Casimir bounds for Mn₁₁ as an 11-site fragment of the honeycomb lattice

All 11 sites are Mn³⁺ (s = 2). H = Σ J Sᵢ·Sⱼ over 11 bonds (model values, cm⁻¹):
J = 6 on 1–2, 2–4, 3–5, 4–5, 4–6, 5–7, 6–8, 7–9, 8–9, 8–11, 10–11
Bound E₀, the lowest of its 4.9×10⁷ energies, by splitting H into solvable pieces.

Bounds are rounded outwards (lower ones down, upper ones up). Gaps, the slack and its shares come from the printed numbers.

If H is a sum of pieces, E₀ is at least the sum of their lowest eigenvalues. S(A) sums the spins on the sites A, so S(A)² = Σ s(s+1) + 2Σ Sᵢ·Sⱼ. Two such spins of sizes a and b, coupled to c (written a ⊗ b → c), have S(A)·S(B) = [c(c+1) − a(a+1) − b(b+1)]/2.

Minimizing each bond, E₀ ≥ −11×6×2×(2 + 1) = −396. That would need S₄·S(2,5,6) = −3×6 = −18, below its minimum −14.

A star is a site with some of its neighbours. A linear program shares the couplings among stars:
  6 S₅·S(3,4,7) ≥ −6×2×(6 + 1) = −84
  6 S₂·S(1,4) ≥ −6×2×(4 + 1) = −60
  6 S₆·S(4,8) ≥ −6×2×(4 + 1) = −60
  6 S₉·S(7,8) ≥ −6×2×(4 + 1) = −60
  6 S₁₁·S(8,10) ≥ −6×2×(4 + 1) = −60
So E₀ ≥ −84 − 60 − 60 − 60 − 60 = −324.

Any state's mean energy bounds E₀ from above. A collinear state with 2, 5, 6, 9, 11 down satisfies every bond and gives −11×24 = −264. In a coupled state Sᵢ acts as gᵢS(A) (projection theorem), with g = 1 at first. Joining A to B adds the energy K times the product S(A)·S(B), where K = Σ J gᵢgⱼ over the bonds between them:
  Align S(1,4) to 4: g = 1/2.
  Align S(3,7) to 4: g = 1/2.
  Align S(6,9) to 4: g = 1/2.
  S(1,4) with S₂, 4 ⊗ 2 → 2: product (6 − 20 − 6)/2 = −10, K = 2×6×(1/2) = 6, energy −60; g scales by (20 − 10)/6 = 5/3 and −2/3.
  S(1,2,4) with S(3,7), 2 ⊗ 4 → 6: product (42 − 6 − 20)/2 = 8, K = 0, energy 0; g scales by (6 + 8)/42 = 1/3 and 2/3.
  S(1,2,3,4,7) with S₅, 6 ⊗ 2 → 4: product (20 − 42 − 6)/2 = −14, K = 2×6×(1/3) + 6×(5/18) = 17/3, energy −238/3; g scales by (42 − 14)/20 = 7/5 and −2/5.
  S(1…5,7) with S₈, 4 ⊗ 2 → 6: product (42 − 20 − 6)/2 = 8, K = 0, energy 0; g scales by (20 + 8)/42 = 2/3 and 1/3.
  S(1…5,7,8) with S(6,9), 6 ⊗ 4 → 2: product (6 − 42 − 20)/2 = −28, K = 6×(7/27)×(1/2) + 6×(14/45)×(1/2) + 2×6×(1/3)×(1/2) = 167/45, energy −4676/45; g scales by (42 − 28)/6 = 7/3 and −4/3.
  S(1…9) with S₁₀, 2 ⊗ 2 → 4: product (20 − 6 − 6)/2 = 4, K = 0, energy 0; g scales by 1/2 and 1/2.
  S(1…10) with S₁₁, 4 ⊗ 2 → 2: product (6 − 20 − 6)/2 = −10, K = 6×(7/18) + 6×(1/2) = 16/3, energy −160/3.
So E₀ ≤ −60 − 238/3 − 4676/45 − 160/3 = −13346/45, with S = 2.

method | certified E₀ | relative gap to −308.96
11 bonds | ≥ −396.00 | 28%
+ 17 stars | ≥ −324.00 | 4.9%
+ mixtures of S(A)², S(B)², S(A)·S(B) on pairs, ≤ 6 connected sites, stars or bicliques (2 s) | ≥ −324.00 | 4.9%
SDP, ⟨O†O⟩ ≥ 0 for O linear in the spins (55 moments, <0.1 s) | ≥ −396.01 | 28%
SDP, O quadratic (1595 moments, 2 s) | ≥ −310.12 | 0.38%
collinear | ≤ −264.00 | 15%
coupled | ≤ −296.57 | 4.0%
matrix-product state (80 multiplets kept, S = 2, 1 s) | ≤ −308.96 | 0

Uncertified ⟨Sᵢ·Sⱼ⟩ in the matrix-product state (coupled state in brackets): −5.27 (−5.00) on 1–2, −4.37 (−5.00) on 2–4, −4.87 (−4.67) on 3–5, −4.23 (−3.89) on 4–5, −4.65 (−3.63) on 4–6, −4.47 (−4.67) on 5–7, −4.57 (−4.67) on 6–8, −4.93 (−4.36) on 7–9, −4.51 (−4.67) on 8–9, −4.33 (−3.89) on 8–11, −5.30 (−5.00) on 10–11. The last split's slack, −308.96 + 324 = 15.04, divides among its pieces by how far their means in that state (from unrounded correlations) exceed their minima:
piece | mean | minimum | share
6 S₆·S(4,8) | −55.3 | −60 | 31%
6 S₉·S(7,8) | −56.66 | −60 | 22%
6 S₅·S(3,4,7) | −81.44 | −84 | 17%
6 S₁₁·S(8,10) | −57.76 | −60 | 15%
6 S₂·S(1,4) | −57.8 | −60 | 15%